Bounding H² instead of H: a compass model in a field on a triangle

Each site has a spin ½ with Pauli matrices X, Y, Z, and a string is a product of these. Enclose the lowest eigenvalue E₀ of
  (a) H = −Y₁Y₂ − 3X₁X₃ − Z₂Z₃ − 2X₁ − X₂ − 2X₃
  (b) H = 2Z₁Z₂ − Y₁Y₃ + 2X₂X₃ − 2X₁ − X₂ − 2X₃
  (c) H = 4X₁X₂ + 4Z₁Z₃ + 4Y₂Y₃ − X₁ − X₂ − X₃

Bounds are rounded outwards (lower ones down, upper ones up). Percentages come from the rounded numbers as printed.

(a) A sum Σ aP of mutually anticommuting strings squares to Σ a², so it is at least −√(Σ a²). Splitting the terms into such groups,
  −Y₁Y₂ − 3X₁X₃ − Z₂Z₃ ≥ −√(1 + 9 + 1) = −√11
  −2X₁ − X₂ − 2X₃ ≥ −5 (term by term)
and E₀ ≥ −5 − √11 ≥ −8.3167.

In H², only commuting pairs leave cross terms:
  2(−Y₁Y₂)(−2X₃) = 4Y₁Y₂X₃
  2(−3X₁X₃)(−2X₁) = 12X₃
  2(−3X₁X₃)(−X₂) = 6X₁X₂X₃
  2(−3X₁X₃)(−2X₃) = 12X₁
  2(−Z₂Z₃)(−2X₁) = 4X₁Z₂Z₃
  2(−2X₁)(−X₂) = 4X₁X₂
  2(−2X₁)(−2X₃) = 8X₁X₃
  2(−X₂)(−2X₃) = 4X₂X₃
So H² = 20 + 4Y₁Y₂X₃ + 12X₃ + 6X₁X₂X₃ + 12X₁ + 4X₁Z₂Z₃ + 4X₁X₂ + 8X₁X₃ + 4X₂X₃.

Grouping again,
  12X₁ + 4Y₁Y₂X₃ ≤ √(144 + 16) = 4√10
  12X₃ + 4X₁Z₂Z₃ ≤ √(144 + 16) = 4√10
  4X₁X₂ + 8X₁X₃ + 4X₂X₃ + 6X₁X₂X₃ ≤ 22 (term by term)
Thus H² ≤ 42 + 8√10 and E₀ ≥ −8.2036.

For an upper bound, take the state (unnormalized, with Z = 1 on ↑):
  6|↑↑↑⟩ + 5|↑↑↓⟩ + 6|↑↓↑⟩ + 7|↑↓↓⟩ + 7|↓↑↑⟩ + 6|↓↑↓⟩ + 5|↓↓↑⟩ + 6|↓↓↓⟩ on sites 1, 2 and 3, with ⟨X₁⟩ = ⟨X₃⟩ = 72/73, ⟨X₂⟩ = ⟨X₁X₃⟩ = 71/73, ⟨Y₁Y₂⟩ = ⟨Z₂Z₃⟩ = 12/73
This gives ⟨H⟩ = −12/73 − 3·(71/73) − 12/73 − 2·(72/73) − 71/73 − 2·(72/73) = −596/73 ≤ −8.1643.

Hence −8.2036 ≤ E₀ ≤ −8.1643, a gap of 0.48% of the trial energy's depth below the spectrum's mean (at 0). Numerically (uncertified) E₀ ≈ −8.1644, so the lower bound has over 99% of the slack.

(b) Grouping the terms,
  2Z₁Z₂ + 2X₂X₃ − Y₁Y₃ ≥ −√(4 + 4 + 1) = −3
  −2X₁ − X₂ − 2X₃ ≥ −5 (term by term)
and E₀ ≥ −8.

The cross terms are
  2(2Z₁Z₂)(−2X₃) = −8Z₁Z₂X₃
  2(−Y₁Y₃)(−X₂) = 2Y₁X₂Y₃
  2(2X₂X₃)(−2X₁) = −8X₁X₂X₃
  2(2X₂X₃)(−X₂) = −4X₃
  2(2X₂X₃)(−2X₃) = −8X₂
  2(−2X₁)(−X₂) = 4X₁X₂
  2(−2X₁)(−2X₃) = 8X₁X₃
  2(−X₂)(−2X₃) = 4X₂X₃
So H² = 18 − 8Z₁Z₂X₃ + 2Y₁X₂Y₃ − 8X₁X₂X₃ − 4X₃ − 8X₂ + 4X₁X₂ + 8X₁X₃ + 4X₂X₃. Shifting H cancels X₂: (H − 4)² = 34 − 8Z₁Z₂X₃ − 16Z₁Z₂ + 2Y₁X₂Y₃ + 8Y₁Y₃ − 8X₁X₂X₃ + 12X₃ − 12X₂X₃ + 4X₁X₂ + 8X₁X₃ + 16X₁.

Grouping again,
  16X₁ − 16Z₁Z₂ + 8Y₁Y₃ ≤ √(256 + 256 + 64) = 24
  −12X₂X₃ − 8Z₁Z₂X₃ + 2Y₁X₂Y₃ ≤ √(144 + 64 + 4) = 2√53
  4X₁X₂ + 12X₃ + 8X₁X₃ − 8X₁X₂X₃ ≤ 32 (term by term)
Thus (H − 4)² ≤ 90 + 2√53 and E₀ ≥ −6.2255.

For an upper bound, take the state:
  2|↑↑↑⟩ + 3|↑↑↓⟩ − 5|↑↓↑⟩ − 5|↑↓↓⟩ + 5|↓↑↑⟩ + 5|↓↑↓⟩ − 3|↓↓↑⟩ − 2|↓↓↓⟩ on sites 1, 2 and 3, with ⟨X₁⟩ = 50/63, ⟨X₂⟩ = ⟨X₂X₃⟩ = −50/63, ⟨X₃⟩ = 62/63, ⟨Y₁Y₃⟩ = 10/63, ⟨Z₁Z₂⟩ = −37/63
This gives ⟨H⟩ = 2·(−37/63) − 10/63 + 2·(−50/63) − 2·(50/63) + 50/63 − 2·(62/63) = −358/63 ≤ −5.6825.

Hence −6.2255 ≤ E₀ ≤ −5.6825, a gap of 9.6% of the trial energy's depth below the spectrum's mean (at 0). Numerically E₀ ≈ −5.6861, so the lower bound has over 99% of the slack.

(c) Grouping the terms,
  4X₁X₂ + 4Z₁Z₃ + 4Y₂Y₃ ≥ −√(16 + 16 + 16) = −4√3
  −X₁ − X₂ − X₃ ≥ −3 (term by term)
and E₀ ≥ −3 − 4√3 ≥ −9.9283.

The cross terms are
  2(4X₁X₂)(−X₁) = −8X₂
  2(4X₁X₂)(−X₂) = −8X₁
  2(4X₁X₂)(−X₃) = −8X₁X₂X₃
  2(4Z₁Z₃)(−X₂) = −8Z₁X₂Z₃
  2(4Y₂Y₃)(−X₁) = −8X₁Y₂Y₃
  2(−X₁)(−X₂) = 2X₁X₂
  2(−X₁)(−X₃) = 2X₁X₃
  2(−X₂)(−X₃) = 2X₂X₃
So H² = 51 − 8X₂ − 8X₁ − 8X₁X₂X₃ − 8Z₁X₂Z₃ − 8X₁Y₂Y₃ + 2X₁X₂ + 2X₁X₃ + 2X₂X₃. Shifting H cancels X₂ and X₁: (H − 4)² = 67 − 8X₁X₂X₃ − 30X₁X₂ − 8Z₁X₂Z₃ − 32Z₁Z₃ − 8X₁Y₂Y₃ − 32Y₂Y₃ + 2X₁X₃ + 2X₂X₃ + 8X₃.

Grouping again,
  −30X₁X₂ − 32Z₁Z₃ − 32Y₂Y₃ ≤ √(900 + 1024 + 1024) = 2√737
  8X₃ − 8Z₁X₂Z₃ − 8X₁Y₂Y₃ ≤ √(64 + 64 + 64) = 8√3
  2X₁X₃ + 2X₂X₃ − 8X₁X₂X₃ ≤ 12 (term by term)
Thus (H − 4)² ≤ 79 + 8√3 + 2√737 and E₀ ≥ −8.1307.

For an upper bound, take the state:
  2|↑↑↑⟩ + 4|↑↑↓⟩ − |↑↓↑⟩ + |↑↓↓⟩ − |↓↑↑⟩ + |↓↑↓⟩ − 4|↓↓↑⟩ − 2|↓↓↓⟩ on sites 1, 2 and 3, with ⟨X₁⟩ = ⟨X₂⟩ = 2/11, ⟨X₃⟩ = 7/11, ⟨X₁X₂⟩ = −7/11, ⟨Z₁Z₃⟩ = ⟨Y₂Y₃⟩ = −6/11
This gives ⟨H⟩ = 4·(−7/11) + 4·(−6/11) + 4·(−6/11) − 2/11 − 2/11 − 7/11 = −87/11 ≤ −7.9090.

Hence −8.1307 ≤ E₀ ≤ −7.9090, a gap of 2.8% of the trial energy's depth below the spectrum's mean (at 0). Numerically E₀ ≈ −7.9282, so the lower bound has 91% of the slack.